Casimir bounds for a Heisenberg magnet on an infinite decorated chain of five sites per cell

Site i has spin sᵢ and spin vector Sᵢ (ħ = 1). H is the sum of h over all shifts of the site numbers by multiples of 5. Enclose the ground-state energy per cell, e₀, for
  (a) h = −S₁·S₃ − S₂·S₃ + S₂·S₄ + S₂·S₇ − S₂·S₈ + S₃·S₄ + 2S₃·S₅ + S₅·S₈ − S₅·S₁₀, with spin 1/2 on sites 1, 2 and 5; 5/2 on sites 3 and 4
  (b) h = S₁·S₃ + S₂·S₃ + S₂·S₄ + S₂·S₇ + S₂·S₈ + S₃·S₄ + S₃·S₅ + S₅·S₈ + S₅·S₁₀, with spin 5/2 on sites 1 and 4; 1/2 on sites 2, 3 and 5

Bounds are rounded outwards (lower ones down, upper ones up). Percentages come from the rounded numbers as printed.

(a) Giving each term its own lowest eigenvalue, e₀ ≥ −41/2. Larger blocks can do better, and the addition of angular momenta solves some of them. Translates of a term count as the same term.

If the spins of two groups of sites add up to p ≥ q, the scalar product of their spin vectors is at least −q(p + 1). Allowing stars (a site with some of its neighbours), write h as the sum of the left sides in
  −S₁·S₃ ≥ −5/4
  −S₂·S₃ ≥ −5/4
  −S₂·S₈ ≥ −5/4
  −S₅·S₁₀ ≥ −1/4
  (1/2)S₂·S₄ ≥ −(1/2)·(1/2)·(7/2) = −7/8
  S₃·S₅ ≥ −(1/2)·(7/2) = −7/4
  (1/2)S₇·(S₂ + S₉ + S₁₂) ≥ −(1/2)·(1/2)·(9/2) = −9/8
  S₈·(S₅ + S₉ + S₁₀) ≥ −(5/2)·(9/2) = −45/4
The shared terms add up: 1/2 + 1/2 = 1 for S₂·S₄; 1 + 1 = 2 for S₃·S₅; (1/2)·2 = 1 for S₂·S₇. So e₀ ≥ −19. Allowing fully connected groups gains nothing. Allowing bipartite blocks (two groups with every bond between them) gains nothing.

For an upper bound, take the state, repeated every ten sites, with
  S₆ + S₈ + S₁₁ + S₁₃ (spin 6) and S₁₀ + S₁₅ (spin 1) coupled to spin 5 down, with scalar product −7 and ⟨S₆ᶻ⟩ = ⟨S₁₁ᶻ⟩ = −35/72, ⟨S₈ᶻ⟩ = ⟨S₁₃ᶻ⟩ = −175/72, ⟨S₁₀ᶻ⟩ = ⟨S₁₅ᶻ⟩ = 5/12
  S₂ᶻ = S₇ᶻ = −1/2, S₄ᶻ = S₉ᶻ = 5/2
In a group of sites at its largest spin p, Sᵢ acts as sᵢ/p times the group's spin, and an inner bond gives sᵢsⱼ. The moments follow from a rule: if spins p and q are coupled to total spin S with Sᶻ = S, the first has the mean z component [S(S+1) + p(p+1) − q(q+1)]/(2S + 2). A bond between separate factors of the state gives ⟨Sᵢᶻ⟩⟨Sⱼᶻ⟩. Two cells give e₀ ≤ [−5/4 − (−1/2)·(−175/72) + (−1/2)·(5/2) + (−1/2)·(−1/2) − (−1/2)·(−175/72) + (−175/72)·(5/2) + 2·(−35/24) + (5/12)·(−175/72) − (5/12)·(5/12) − 5/4 − (−1/2)·(−175/72) + (−1/2)·(5/2) + (−1/2)·(−1/2) − (−1/2)·(−175/72) + (−175/72)·(5/2) + 2·(−35/24) − 35/24 − 1/4]/2 ≤ −15.1209.

Hence −19 ≤ e₀ ≤ −15.1209, a gap of 26% of the trial energy's depth below the spectrum's mean (at 0).

(b) Term by term, e₀ ≥ −39/4.

Allowing stars, write h as the sum of the left sides in
  (1/2)S₂·S₄ ≥ −7/8
  (1/2)S₇·(S₂ + S₉ + S₁₂) ≥ −9/8
  S₈·(S₂ + S₅ + S₆ + S₇ + S₉ + S₁₀) ≥ −(1/2)·8 = −4
  (1/2)S₁₀·(S₅ + S₁₅) ≥ −(1/2)·(1/2)·2 = −1/2
Here 1/2 + 1/2 = 1 for S₂·S₄; (1/2)·2 = 1 for S₂·S₇, S₅·S₁₀. So e₀ ≥ −13/2 = −6.5.

Over all pairs of a group with total spin S, Σ Sᵢ·Sⱼ = [S(S+1) − Σ sᵢ(sᵢ+1)]/2. Allowing fully connected groups, write h as the sum of the left sides in
  (1/2)S₂·S₄ ≥ −7/8
  (1/2)S₇·(S₂ + S₈ + S₉ + S₁₂ + S₁₃) ≥ −(1/2)·(1/2)·(11/2) = −11/8
  (1/2)S₃·(S₁ + S₄) ≥ −(1/2)·(1/2)·6 = −3/2
  (1/2)S₈·(S₂ + S₆ + S₇ + S₉) ≥ −(1/2)·(1/2)·7 = −7/4
  S₅·S₈ + S₅·S₁₀ + S₈·S₁₀ ≥ (3/4 − 3·(3/4))/2 = −3/4
Here 1/2 + 1/2 = 1 for S₂·S₄, S₂·S₃, S₂·S₈, S₁·S₃, S₃·S₄; (1/2)·2 = 1 for S₂·S₇. So e₀ ≥ −25/4 = −6.25. Allowing bipartite blocks gains nothing.

For an upper bound, take the state, repeated every ten sites, with
  S₁ and S₃ coupled to spin 2 up, with scalar product −7/4 and ⟨S₁ᶻ⟩ = 7/3, ⟨S₃ᶻ⟩ = −1/3
  S₄ and S₂ coupled to spin 2 up, with scalar product −7/4 and ⟨S₂ᶻ⟩ = −1/3, ⟨S₄ᶻ⟩ = 7/3
  S₆ + S₉ (spin 5) and S₇ + S₈ (spin 1) coupled to spin 4 down, with scalar product −6 and ⟨S₆ᶻ⟩ = ⟨S₉ᶻ⟩ = −12/5, ⟨S₇ᶻ⟩ = ⟨S₈ᶻ⟩ = 2/5
  the singlet S₅·S₁₀ = −3/4
Two cells give e₀ ≤ [−7/4 + (−1/3)·(−1/3) − 7/4 + (−1/3)·(2/5) + (−1/3)·(2/5) + (−1/3)·(7/3) − 3/4 − 3/2 + 1/4 − 3/2 + (2/5)·(−1/3) + (2/5)·(−1/3) − 3/2]/2 = −4.85.

Hence −6.25 ≤ e₀ ≤ −4.85, a gap of 29% of the trial energy's depth below the spectrum's mean (at 0).